Carrying a lower bound's operators from one geometry to the next: 6 electrons in 5 orbitals of carbamic acid with its C–O4 bond stretched to 2.70 Å

Carbamic acid (CH₃NO₂, SMILES NC(=O)O, with its heavy atoms numbered from the left), with its C–O4 bond stretched from 1.35 to 2.70 Å. It lies in the xy plane. Bond lengths in Å: N–C 1.35; C–O3 1.20. We keep 6 electrons in 5 localized RHF/6-31G orbitals, and freeze the other 26. Filled in the mean field: 1 = πz(C–O3), 2 = π(C–O3), 3 = σ(C–O4). Empty: 4 = σ*(O3–C–O4), 5 = πz*(N–C–O3).

Let a_p and b_p remove an up and a down electron from orbital p, and E_pq = a_p†a_q + b_p†b_q. Then H = Σ h_pq E_pq + ½ Σ (pq|rs) (E_pq E_rs − δ_qr E_ps) is defined by these rounded integrals, with h_pq = h_qp and (pq|rs) = (qp|rs) = (rs|pq). Any others are set to zero. That can drop small repulsion integrals. With that and the rounding, this H is only a model of the active space. Energies are in millihartree.
h11 = −2850, h22 = −2847, h33 = −1802, h44 = −2079, h55 = −2085, h15 = −261, h23 = −103, h24 = −260, h34 = 282
(11|11) = 641, (11|22) = 584, (11|33) = 231, (11|44) = 392, (11|55) = 479, (22|22) = 642, (22|33) = 246, (22|44) = 417, (22|55) = 443, (33|33) = 500, (33|44) = 405, (33|55) = 280, (44|44) = 472, (44|55) = 421, (55|55) = 532
(12|12) = 28, (13|13) = 3, (14|14) = 11, (15|15) = 126, (23|23) = 24, (24|24) = 115, (25|25) = 14, (34|34) = 163, (35|35) = 12, (45|45) = 22
(11|15) = 121, (11|23) = 11, (11|24) = 114, (11|34) = −102, (22|15) = 109, (22|23) = 7, (22|24) = 135, (22|34) = −101, (33|15) = −36, (33|23) = −13, (33|24) = −74, (33|34) = 92, (44|15) = −19, (44|23) = 24, (44|24) = −31, (44|34) = −48, (55|15) = −32, (55|23) = 44, (55|24) = −3, (55|34) = −127
(12|14) = 8, (12|25) = 9, (12|35) = −6, (12|45) = 14, (13|14) = −5, (13|25) = −5, (13|35) = −5, (13|45) = 6, (14|25) = 12, (14|35) = 6, (14|45) = −5, (15|23) = −27, (15|24) = 95, (15|34) = 19, (23|24) = −25, (23|34) = −54, (24|34) = −3, (25|35) = 7, (25|45) = −6, (35|45) = −15

E₀ is the lowest energy of this finite-basis H for 6 electrons with total spin 0. ⟨H⟩ is linear in the moments γ_pq = ⟨E_pq⟩ and Γ(pq|rs) = ⟨E_pq E_rs⟩ − δ_qr γ_ps, the spin-free one- and two-electron reduced density matrices (RDMs). As H is real, we can take the state to be real, with γ_pq = γ_qp and Γ(pq|rs) = Γ(rs|pq) = Γ(qp|sr). Minimizing ⟨H⟩ over all values of the moments that meet a chosen set of necessary conditions is a semidefinite program, and gives a lower bound (the variational 2-RDM method, or bootstrap).

Our operators are the excitations E_pq, the triplet excitations M_pq = √6 b_p†a_q, the singlet pairs S_pq = b_q a_p + b_p a_q, the triplet pairs T_pq = √6 a_q a_p, the hole pairs S† and T†, and c_p = √2 a_p and c†. The square roots only clear fractions. Averaging a state over all directions of its spin leaves γ and Γ unchanged, so we always do so, for trial states too. Then γ and Γ determine the averages of our operators' products. Normal ordering gives
⟨E_pq†E_rs⟩ = δ_pr γ_qs + Γ(qp|rs)
⟨M_pq†M_rs⟩ = 3δ_pr γ_qs − Γ(qp|rs) − 2Γ(qs|rp)

The N-representability conditions that we impose are:
- Sum rules, two for the number of electrons and one for the total spin: Σ γ_pp = 6, Σ_r Γ(pq|rr) = 5γ_pq and Σ_r Γ(pr|rq) = −γ_pq.
- Box bounds: 0 ≤ γ_pp ≤ 2, 0 ≤ Γ(pp|qq) ≤ 4, and any other γ is within ±1 and Γ within ±2.
- ⟨A†A⟩ ≥ 0 for each single operator A above.
- The square O†O has ⟨O†O⟩ ≥ 0 for every real combination O of the operators in a chosen basis, so that their moment matrix ⟨A†B⟩ is positive semidefinite. It has a block for each type of operator, and the constant 1 counts as type E. Complete blocks give the P (S, T), Q (S†, T†) and G (E, M) conditions.

This H is small enough to diagonalize, so we do that first. To make a trial state, we take the main kets of the exact lowest state, and optimize and round their amplitudes. This trial state, which we don't normalize, gives an upper bound. In its kets, pq creates the singlet pair a_p†b_q† + a_q†b_p†, and pp creates a_p†b_p†.
ψ = 200|11 22 33⟩ − 62|11 22 44⟩ − 23|22 33 55⟩ − 20|11 22 34⟩ − 18|11 33 44⟩ − 13|15 24 33⟩ − 11|11 23 44⟩ − 9|15 22 33⟩ + 8|22 44 55⟩ − 6|15 33 44⟩ − 6|24 33 55⟩ + 5|15 22 44⟩ − 4|15 23 44⟩ + 3|11 23 55⟩ + 3|12 33 45⟩ + 3|13 22 45⟩ + 2|22 34 55⟩ + |12 35 44⟩ − |23 44 55⟩
Its energy is U ≈ −9183.317, and its correlation energy, counted from the determinant of its most occupied natural orbitals, is 111. The orbitals hold 1.94, 1.96, 1.81, 0.24 and 0.06 electrons, each rounded separately. By the gap we mean U minus the lower bound, and by a gain or loss a rise or fall of the lower bound. We also solve with complete blocks beforehand, and use that bound and E₀ to judge our progress and decide when to stop.

We start from the 67 operators that come nearest to annihilating ψ, and add 6 by a quick search that, after each solve, takes the candidate with the highest estimated gain per operator. That gives this basis:
Block E: all but the constant, E11, E22, E33, E41, E43, E52 and E54
Block M: all but M31, M32, M34, M41, M42, M43, M51, M53 and M54
Block S: all but S11, S12, S13, S22, S23 and S33
Block S†: all but S35†, S45† and S55†
Block T: T15, T25, T34, T35, T45
Block T†: all but T35† and T45†
Block c: c4, c5
Block c†: c1†, c2†, c3†
The bound is then −9268.6.

At each step we look for single operators or small groups that would rule out the current minimizer, and shortlist them, mainly by cheap estimates that use ψ. We try each candidate by solving again, and keep the one that raises the bound most per operator. Those that we show or work through are picked afterwards: the winner, and a sample that favours large gains and violations. Choices are made before rounding, and ties or very near ties are broken arbitrarily. Gains, losses and computed bounds follow from the rounded gaps, so a very small gain or loss shows as zero. Moments, matrix entries, weights and other diagnostics are each rounded from unrounded values, so they can disagree in the last digits, or show as zero when small. Numbers are computed in floating point unless they are called proved. Proved bounds are rounded outwards, and the windows between them come from the printed numbers, as do percentages. By the minimizer we mean the optimal moments, taken near their analytic centre if they aren't unique.

In tables, O combines the new operators, and perhaps some already in the basis, so that its square has a negative average at the minimizer.

Steps 1 to 10, showing only what we keep:
step | gap | add | O | ⟨O†O⟩ | in ψ | gain
1 | 85.3 | S55† | S11† + 0.4 S55† | −0.59 | 0.32 | 18.2
2 | 67.1 | S45† | S13† + 0.9 S12† + 0.6 S45† | −1.0 | 0.41 | 13.0
3 | 54.1 | E22 | E15 + 0.9 E34 + 0.4 E22 + 0.4 E51 | −0.39 | 0.67 | 14.0
4 | 40.1 | E33 | E15 + 0.5 E22 − 0.5 E33 + 0.3 E42 + 0.2 E51 | −0.20 | 0.14 | 17.4
5 | 22.74 | E43 | E34 + 0.4 E43 + 0.2 E33 | −0.18 | 0.060 | 11.47
6 | 11.27 | 1 | E15 − 0.8 E44 − 0.78 E33 + 0.16 E42 + 0.13 E51 + 1.62 | −0.0049 | 0.012 | 2.06
7 | 9.21 | T45† | T12† − 0.1 T45† | −0.016 | 0.018 | 1.29
8 | 7.92 | T35† | T25† + 0.8 T14† + 0.3 T35† | −0.053 | 0.0074 | 1.18
9 | 6.74 | S11 | S55 − 0.3 S24 + 0.2 S44 + 0.1 S11 | −0.024 | 0.042 | 0.84
10 | 5.90 | S35† | S25† − 0.8 S14† + 0.4 S35† | −0.034 | 0.017 | 0.74

With 10 operators added, the gap is 5.16. We stop here, and accept this gap against the 3.67 that complete blocks would leave. We try removing each operator in turn, and drop 33 that add little. We keep these, with a gap of 5.36:
Complete blocks: S†, T†
Block E: all but E11, E12, E13, E31, E41, E52 and E54
Block S: S11, S15, S24, S34, S44, S55

The dual solution is a certificate: it writes ⟨H⟩ as the bound plus nonnegative terms, such as weighted squares. A term's slack is its value in ψ, so the slacks add up to the gap and show where the bound, or ψ, falls short. In a tight certificate, an operator's square can therefore have a large weight only if the operator nearly annihilates ψ. A certificate's split into squares isn't unique, so squares that we quote in different places can come from different splits.

The sum-of-squares certificate for the conditions that we chose, rounded to rational numbers and verified in exact arithmetic, proves E₀ ≥ −9188.68. These are some of its main squares:
weight | operator | slack
196 | E15 + 0.72 E24 − 0.45 E33 + 1.05 + … | 0.9
99 | E34 + 0.5 E33 + 0.32 E44 − 1.24 + … | 0.3
95 | S33† + 0.77 S34† + 0.26 S44† − 0.23 S24† + … | 0.2
23 | E24 − 0.72 E33 − 0.67 E44 + 2.43 + … | 0.1
Since E15 puts an electron into the nearly full πz(C–O3), it nearly annihilates ψ, and its square averages to only 0.080 there.
The sum E33 + E44 counts the electrons in σ(C–O4) and σ*(O3–C–O4) together, and that number fluctuates much less than its parts: its variance is 0.059 in ψ, against 0.32 for E33 alone.
To see why S33† and S44† go together, note that S33†|11 22 44⟩ = S44†|11 22 33⟩. These kets have amplitudes −62 and 200 in ψ, so they cancel in S33† + 0.31 S44†. Its square averages to 0.0010 in ψ, against 0.34 for S33† alone.

With the trial state, we have proved −9188.68 ≤ E₀ ≤ −9183.31, a window of 5.37, or 4.8% of ψ's correlation energy. Our earlier diagonalization gave E₀ ≈ −9183.83, so the lower bound is off by 4.85 and the upper by 0.52.

The next geometry: 6 electrons in 5 orbitals of carbamic acid with its C–O4 bond stretched to 1.90 Å. The orbitals are now 1 = πz(C–O3), 2 = p(O3), 3 = σ(C–O4), 4 = σ*(C–O4), 5 = πz*(C–O3). We number each geometry's orbitals to match the last as well as we can, by their names, integrals and mean-field density, and carry each operator over by those numbers. H now has these integrals:
h11 = −2908, h22 = −2942, h33 = −2299, h44 = −2113, h55 = −2203, h15 = 258, h23 = −119, h24 = 171, h34 = −220
(11|11) = 623, (11|22) = 596, (11|33) = 281, (11|44) = 377, (11|55) = 486, (22|22) = 698, (22|33) = 273, (22|44) = 377, (22|55) = 445, (33|33) = 608, (33|44) = 532, (33|55) = 352, (44|44) = 555, (44|55) = 441, (55|55) = 529
(12|12) = 29, (13|13) = 5, (14|14) = 10, (15|15) = 133, (23|23) = 13, (24|24) = 68, (25|25) = 11, (34|34) = 170, (35|35) = 15, (45|45) = 24
(11|15) = −114, (11|23) = 17, (11|24) = −81, (11|34) = 82, (22|15) = −133, (22|23) = 10, (22|24) = −122, (22|34) = 69, (33|15) = 58, (33|23) = −9, (33|24) = 75, (33|34) = −70, (44|15) = 51, (44|23) = 13, (44|24) = 51, (44|34) = 22, (55|15) = 28, (55|23) = 30, (55|34) = 109
(12|14) = −6, (12|25) = −13, (12|35) = 4, (12|45) = 10, (13|14) = 5, (13|25) = 3, (13|35) = 8, (13|45) = 9, (14|25) = 8, (14|35) = 8, (14|45) = 9, (15|23) = 14, (15|24) = 75, (15|34) = 25, (23|24) = 6, (23|34) = 43, (24|34) = −5, (25|35) = 3, (25|45) = 2, (35|45) = 18

As before, we first diagonalize H, solve with complete blocks, and make a trial state:
ψ = 200|11 22 33⟩ − 33|11 22 44⟩ − 26|22 33 55⟩ − 11|15 24 33⟩ − 10|11 33 44⟩ + 7|15 22 33⟩ − 5|11 23 44⟩ + 5|22 44 55⟩ + 5|24 33 55⟩ + 4|11 22 34⟩ + 4|11 24 33⟩ + 4|13 22 45⟩ + 3|15 33 44⟩ − 2|11 22 55⟩ − 2|15 22 44⟩ + |11 23 55⟩ + |12 33 45⟩ + |15 23 44⟩
Its energy is U ≈ −9929.620, and its correlation energy, counted from the determinant of its most occupied natural orbitals, is 69. The orbitals hold 1.95, 1.98, 1.94, 0.08 and 0.05 electrons.

With the same 50 operators, the bound is −9933.78 and the gap is 4.16. This is what removing some of them would lose, for the last H and for this one:
operator | loss before | loss now
E14 | 0.53 | 0.50
E45 | 0.54 | 0.20
S35† | 0.82 | 0.33
S45† | 27.9 | 16.73
T13† | 0.53 | 0.07
T34† | 0.19 | 0.29

If a square averages to −v at the minimizer, forcing it up to zero should raise the bound by about kv²/2, where k is its stiffness. A new operator often gains more than that, since it allows other squares too. One extra solve gives the stiffness of every square: 1/k = gᵀ(∇²Φ)⁻¹g, where g is the gradient of that average with respect to the independent moments, and Φ = −μ Σ log det is the interior-point solver's barrier, summed over the blocks and scalar inequalities, at the central path's point with μ = gap/200.

Step 1. The gap is 4.16. We try 22 candidates, and show 6.
The off-diagonal moments that lower the minimizer's energy most, relative to ψ, are γ34 = 0.038 (0.032 in ψ; coefficient −440 in ⟨H⟩, counting every term with this moment), Γ(14|35) = −0.18 (−0.04 in ψ; coefficient 16 in ⟨H⟩) and Γ(15|15) = −0.265 (−0.249 in ψ; coefficient 133 in ⟨H⟩).
add | lowest eigenvector of the enlarged matrix | eigenvalue −v | eigenvector's square in ψ | k | kv²/2 | gain
E41 | E35 + 0.1 E45 + 0.09 E41 + 0.07 E14 + … | −0.014 | 0.012 | 3800 | 0.37 | 0.43
M33, M44 | M33 + 0.2 M44 | −0.0024 | 0.011 | 17000 | 0.05 | 0.07
M33, M55 | 0.7 M33 − 0.7 M55 | −0.036 | 0.030 | 390 | 0.25 | 0.39
M34, M43, M51 | M34 − 0.2 M43 − 0.07 M51 | −0.034 | 0.020 | 1300 | 0.75 | 0.63
M34, M43, M55 | 0.8 M34 − 0.6 M55 − 0.1 M43 | −0.026 | 0.021 | 450 | 0.15 | 0.26
S33 | 0.8 S44 + 0.6 S55 + 0.2 S15 + 0.1 S33 + … | −0.037 | 0.012 | 490 | 0.34 | 0.28
We keep E41, which moves an electron from πz(C–O3) to σ*(C–O4).

Step 2. The gap is 3.73. We try 22 candidates, and show 9.
Slack in each block or other part of the certificate, leaving out any that rounds to zero: single operators 0.33, E 1.20, S 0.40, S† 1.06, T† 0.74.
Terms with most slack, taking at most one from each block: the square of E35 + 0.33 E14 + 0.31 E25 + 0.21 E45 + … with weight 46 has 0.5; the square of S55 + 0.65 S34 + 0.61 S15 + 0.39 S44 + … with weight 14 has 0.40.
add | eigenvector | −v | in ψ | k | kv²/2 | gain
E54 | 0.8 E35 − 0.3 E14 + 0.3 E54 + 0.3 E45 + … | −0.0046 | 0.011 | 2400 | 0.03 | 0.08
M11, M33 | M33 + 0.2 M11 | −0.0015 | 0.010 | 21000 | 0.02 | 0.04
M24, M33 | M33 − 0.2 M24 | −0.0013 | 0.010 | 22000 | 0.02 | 0.03
M33, M34 | M33 + 0.1 M34 | −0.0033 | 0.0088 | 13000 | 0.07 | 0.08
M33, M44 | M33 + 0.2 M44 | −0.0020 | 0.011 | 17000 | 0.03 | 0.05
M34, M43, M51 | M34 − 0.2 M43 − 0.05 M51 | −0.021 | 0.012 | 1500 | 0.33 | 0.35
M34, M43, M55 | 0.9 M34 − 0.5 M55 − 0.1 M43 | −0.017 | 0.014 | 720 | 0.10 | 0.20
S22 | 0.7 S55 + 0.4 S34 + 0.4 S15 + 0.03 S22 + … | −0.0028 | 0.018 | 13000 | 0.05 | 0.06
S33 | 0.8 S44 + 0.6 S55 + 0.2 S15 + 0.1 S33 + … | −0.033 | 0.010 | 500 | 0.27 | 0.26
We keep S33, which takes a singlet pair from σ(C–O4). Note that S44|11 22 44⟩ = S33|11 22 33⟩. These kets have amplitudes −33 and 200 in ψ, so they cancel in S44 + 0.17 S33. Its square averages to 0.018 in ψ, against 0.12 for S44 alone. The new certificate has S33 in the square of S44 + 0.85 S55 + 0.62 S15 + 0.17 S33 + …, with weight 6.1, and its cross terms with S33 supply 3.6 of the coefficient 15 of Γ(35|35) in ⟨H⟩.

Step 3. The gap is 3.47. We try 22 candidates, and show 8.
add | eigenvector | −v | in ψ | k | kv²/2 | gain
E54 | 0.9 E35 − 0.3 E14 + 0.3 E54 + 0.1 E45 + … | −0.0041 | 0.010 | 4600 | 0.04 | 0.08
M11, M33 | M33 + 0.1 M11 | −0.0012 | 0.010 | 19000 | 0.01 | 0.02
M32, M33 | M33 − 0.2 M32 | −0.0037 | 0.0075 | 11000 | 0.08 | 0.08
M33, M43 | M33 + 0.023 M43 | −0.0032 | 0.0085 | 14000 | 0.07 | 0.07
M33, M44 | M33 + 0.2 M44 | −0.0021 | 0.011 | 11000 | 0.02 | 0.03
S22 | 0.9 S44 + 0.3 S55 + 0.2 S15 + 0.05 S22 + … | −0.011 | 0.0090 | 3000 | 0.18 | 0.13
M34, M43, M51 | M34 − 0.2 M43 − 0.05 M51 | −0.022 | 0.012 | 1600 | 0.39 | 0.39
S23 | 0.8 S44 − 0.4 S34 + 0.2 S24 − 0.04 S23 + … | −0.0036 | 0.011 | 2200 | 0.01 | 0.02
We keep S22, which takes a singlet pair from p(O3).

Steps 4 and 5, showing only what we keep:
step | gap | add | O | ⟨O†O⟩ | in ψ | gain
4 | 3.34 | M34, M43, M51 | M34 − 0.17 M43 − 0.05 M51 | −0.021 | 0.011 | 0.32
5 | 3.02 | M42 | M34 − 0.17 M43 − 0.04 M51 + 0.03 M42 | −0.0037 | 0.0052 | 0.10

With 7 operators added, the gap is 2.924. We stop here, and accept this gap against the 1.880 that complete blocks would leave. We try removing each operator in turn, and drop E21 and E32, which add little. The gap is then 2.957.

The sum-of-squares certificate for the conditions that we chose, rounded to rational numbers and verified in exact arithmetic, proves E₀ ≥ −9932.578. These are some of its main squares:
weight | operator | slack
233 | E34 − 0.28 E33 − 0.26 E44 + 0.81 + … | 0.28
200 | E15 + 0.65 E24 + 0.52 E33 − 1.04 + … | 0.33
86 | S11† − 0.43 S15† + 0.12 S55† + … | 0.06
85 | S33† − 0.58 S34† + 0.19 S24† + 0.16 S44† + … | 0.04
The sum E33 + E44 counts the electrons in σ(C–O4) and σ*(C–O4) together, and that number fluctuates much less than its parts: its variance is 0.027 in ψ, against 0.11 for E33 alone.

With the trial state, we have proved −9932.578 ≤ E₀ ≤ −9929.620, a window of 2.958, or 4.3% of ψ's correlation energy. Our earlier diagonalization gave E₀ ≈ −9929.885, so the lower bound is off by 2.693 and the upper by 0.265.

The next geometry: 6 electrons in 5 orbitals of carbamic acid. H now has these integrals:
h11 = −2987, h22 = −3006, h33 = −3164, h44 = −2060, h55 = −2322, h15 = 217, h23 = −95, h24 = 90, h34 = −134
(11|11) = 623, (11|22) = 604, (11|33) = 330, (11|44) = 377, (11|55) = 480, (22|22) = 726, (22|33) = 301, (22|44) = 352, (22|55) = 438, (33|33) = 832, (33|44) = 711, (33|55) = 451, (44|44) = 677, (44|55) = 486, (55|55) = 527
(12|12) = 29, (13|13) = 6, (14|14) = 9, (15|15) = 128, (23|23) = 5, (24|24) = 32, (25|25) = 10, (34|34) = 179, (35|35) = 19, (45|45) = 32
(11|15) = −111, (11|23) = 12, (11|24) = −53, (11|34) = 63, (22|15) = −139, (22|23) = 10, (22|24) = −87, (22|34) = 48, (33|15) = 83, (33|23) = −14, (33|24) = 63, (33|34) = −81, (44|15) = 77, (44|23) = −2, (44|24) = 49, (44|34) = −18, (55|15) = 31, (55|23) = 13, (55|24) = 2, (55|34) = 78
(12|14) = −4, (12|25) = −14, (12|35) = 2, (12|45) = 7, (13|14) = 6, (13|35) = 9, (13|45) = 12, (14|25) = 5, (14|35) = 11, (14|45) = 14, (15|23) = 4, (15|24) = 50, (15|34) = 23, (23|34) = 27, (24|34) = −8, (25|35) = 2, (35|45) = 20

As before, we first diagonalize H, solve with complete blocks, and make a trial state:
ψ = 200|11 22 33⟩ − 25|22 33 55⟩ − 15|11 22 44⟩ + 7|15 22 33⟩ − 6|15 24 33⟩ − 3|11 33 44⟩ − 2|11 23 44⟩ + 2|11 24 33⟩ + 2|13 22 45⟩ + 2|22 44 55⟩ + 2|24 33 55⟩ − |11 22 55⟩ + |15 33 44⟩
Its energy is U ≈ −11309.216, and its correlation energy, counted from the determinant of its most occupied natural orbitals, is 38. The orbitals hold 1.96, 2.00, 1.99, 0.02 and 0.04 electrons, each rounded separately.

With the same 55 operators, the bound is −11311.647 and the gap is 2.431. This is what removing some of them would lose, for the last H and for this one:
operator | loss before | loss now
E14 | 0.37 | 0.079
E44 | 3.63 | 1.69
M42 | 0.09 | 0.127
M51 | 0.30 | 1.27
S23† | 32.0 | 8.61
T15† | 4.39 | 8.11
T35† | 2.27 | 0.426

Step 1. The gap is 2.431. We try 22 candidates, and show 7.
Slack by part: single operators 0.07, E 0.65, M 0.31, S 0.09, S† 0.86, T† 0.45.
(a) The minimizer has Γ(35|54) = −0.012 (−0.001 in ψ; coefficient 40 in ⟨H⟩) and Γ(55|55) = 0.038 (0.031 in ψ). For A = M34, B = M55 and C = M43,
⟨A†A⟩ = 3γ44 − 2Γ(33|44) − Γ(34|43) = 0.038
⟨A†B⟩ = −Γ(34|55) − 2Γ(35|54) = 0.025, ⟨B†B⟩ = 3γ55 − 3Γ(55|55) = 0.014
⟨A†C⟩ = −3Γ(34|34) = 0.45, ⟨B†C⟩ = −Γ(34|55) − 2Γ(35|54) = 0.02, ⟨C†C⟩ = 3γ33 − 2Γ(33|44) − Γ(34|43) = 5.95
So O = A − 0.8B − 0.07C has ⟨O†O⟩ = −0.025, against 0.011 in ψ.
Adding M55 would give the enlarged matrix the lowest eigenvalue −0.014, whose eigenvector's square has stiffness 1200, which suggests a gain of 0.12. It gains 0.197.
(b) The minimizer has Γ(11|34) = 0.009 (0.000 in ψ; coefficient 126 in ⟨H⟩) and Γ(13|41) = 0.005 (0.001 in ψ; coefficient 12 in ⟨H⟩). For A = M34, B = M11 and C = M43,
⟨A†A⟩ = 3γ44 − 2Γ(33|44) − Γ(34|43) = 0.038
⟨A†B⟩ = −Γ(11|34) − 2Γ(13|41) = −0.020, ⟨B†B⟩ = 3γ11 − 3Γ(11|11) = 0.021
⟨A†C⟩ = −3Γ(34|34) = 0.448, ⟨B†C⟩ = −Γ(11|34) − 2Γ(13|41) = −0.02, ⟨C†C⟩ = 3γ33 − 2Γ(33|44) − Γ(34|43) = 5.95
So O = A + 0.6B − 0.07C has ⟨O†O⟩ = −0.010, against 0.0060 in ψ.
Adding M11 would give eigenvalue −0.0077 and stiffness 2100, so we expect 0.062. It gains 0.111.
Gains from other candidates: E13 and E54 → 0.111; E31 → 0.102; M15 → 0.028; M44 → 0.073; S12, S13 and S45 → 0.008.
We keep M55, which flips the spin in πz*(C–O3).

Step 2. The gap is 2.234. We try 22 candidates, and show 9.
(a) The minimizer has Γ(13|45) = −0.015 (−0.007 in ψ; coefficient 24 in ⟨H⟩) and Γ(45|54) = −0.012 (−0.002 in ψ; coefficient 32 in ⟨H⟩). For A = E31 and B = E45,
⟨A†A⟩ = γ11 + Γ(13|31) = 0.00702
⟨A†B⟩ = Γ(13|45) = −0.01494, ⟨B†B⟩ = γ55 + Γ(45|54) = 0.0296
So O = A + 0.5B has ⟨O†O⟩ = −0.00052, against 0.014 in ψ.
Adding E31 would give eigenvalue −0.0014 and stiffness 5800, so we expect 0.006. It gains 0.011.
(b) The minimizer has Γ(12|45) = −0.004 (−0.009 in ψ; coefficient 14 in ⟨H⟩) and Γ(14|25) = 0.026 (0.058 in ψ; coefficient 10 in ⟨H⟩). For A = M15, B = M24 and C = M51,
⟨A†A⟩ = 3γ55 − 2Γ(11|55) − Γ(15|51) = 0.099
⟨A†B⟩ = −2Γ(12|45) − Γ(15|42) = −0.0091, ⟨B†B⟩ = 3γ44 − 2Γ(22|44) − Γ(24|42) = 0.013
⟨A†C⟩ = −3Γ(15|15) = 0.737, ⟨B†C⟩ = −2Γ(14|25) − Γ(15|24) = 0.059, ⟨C†C⟩ = 3γ11 − 2Γ(11|55) − Γ(15|51) = 5.86
So O = A + 0.8B − 0.13C has ⟨O†O⟩ = −0.012, against 0.0027 in ψ.
Adding M15 and M24 would give eigenvalue −0.013 and stiffness 2500, so we expect 0.21. They gain 0.472, and separately they gain 0.038 and 0.103.
(c) The minimizer has Γ(45|54) = −0.012 (−0.002 in ψ; coefficient 32 in ⟨H⟩) and Γ(13|45) = −0.015 (−0.007 in ψ; coefficient 24 in ⟨H⟩). For A = E54, B = E13 and C = E21,
⟨A†A⟩ = γ44 + Γ(45|54) = 0.0036
⟨A†B⟩ = Γ(13|45) = −0.0149, ⟨B†B⟩ = γ33 + Γ(13|31) = 0.033
⟨A†C⟩ = Γ(12|54) = −0.001, ⟨B†C⟩ = Γ(12|13) = 0.006, ⟨C†C⟩ = γ11 + Γ(12|21) = 0.01
So O = A + 0.5B − 0.2C has ⟨O†O⟩ = −0.0035, against 0.017 in ψ.
Adding E13, E21 and E54 would give eigenvalue −0.0045 and stiffness 4400, so we expect 0.045. They gain 0.035, and separately they gain 0.000, 0.001 and 0.001.
Gains from other candidates: E13, E31 and E54 → 0.088; E13 and E54 → 0.028; M11 → 0.037; M15 → 0.038; M24 → 0.103; S23 → 0.022.
We keep M15 and M24. Note that M15|22 33 55⟩ = −M51|11 22 33⟩. These kets have amplitudes −25 and 200 in ψ, so they cancel in M15 − 0.12 M51. Its square averages to 0.0022 in ψ, against 0.093 for M15 alone. The new certificate has M15 in the square of M15 + 0.72 M24 − 0.54 M55 − 0.11 M51 + …, with weight 36, and its cross terms with M15 supply 23 of the coefficient 128 of Γ(15|15) in ⟨H⟩.

With 3 operators added, the gap is 1.762. We stop here, and accept this gap against the 1.268 that complete blocks would leave. We try removing each operator in turn, and drop E23, E41, E45, S24 and S14†, which add little. The gap is then 1.826.

The sum-of-squares certificate for the conditions that we chose, rounded to rational numbers and verified in exact arithmetic, proves E₀ ≥ −11311.042. These are some of its main squares:
weight | operator | slack
332 | E34 − 0.24 E44 − 0.23 E33 + 0.62 + … | 0.13
212 | E15 + 0.75 E33 + 0.72 E44 − 1.82 + … | 0.14
196 | M34 − 0.13 M24 − 0.08 M43 − 0.05 M55 + … | 0.24
58 | S11† − 0.33 S15† + 0.11 S55† + … | 0.08
The sum E33 + E44 counts the electrons in σ(C–O4) and σ*(C–O4) together, and that number fluctuates much less than its parts: its variance is 0.0052 in ψ, against 0.028 for E44 alone.

With the trial state, we have proved −11311.042 ≤ E₀ ≤ −11309.215, a window of 1.827, or 4.8% of ψ's correlation energy. Our earlier diagonalization gave E₀ ≈ −11309.500, so the lower bound is off by 1.542 and the upper by 0.285.

Here is a summary, with the gap that each H has if we give it the final basis, or complete blocks:
C–O4 in Å | gap at first | added | dropped | kept | gap then | with the final basis | with complete blocks
2.7 | 85.3 | 10 | 33 | 50 | 5.36 | 9.37 | 3.67
1.9 | 4.16 | 7 | 2 | 55 | 2.957 | 3.90 | 1.880
1.35 | 2.431 | 3 | 5 | 53 | 1.826 | 1.826 | 1.268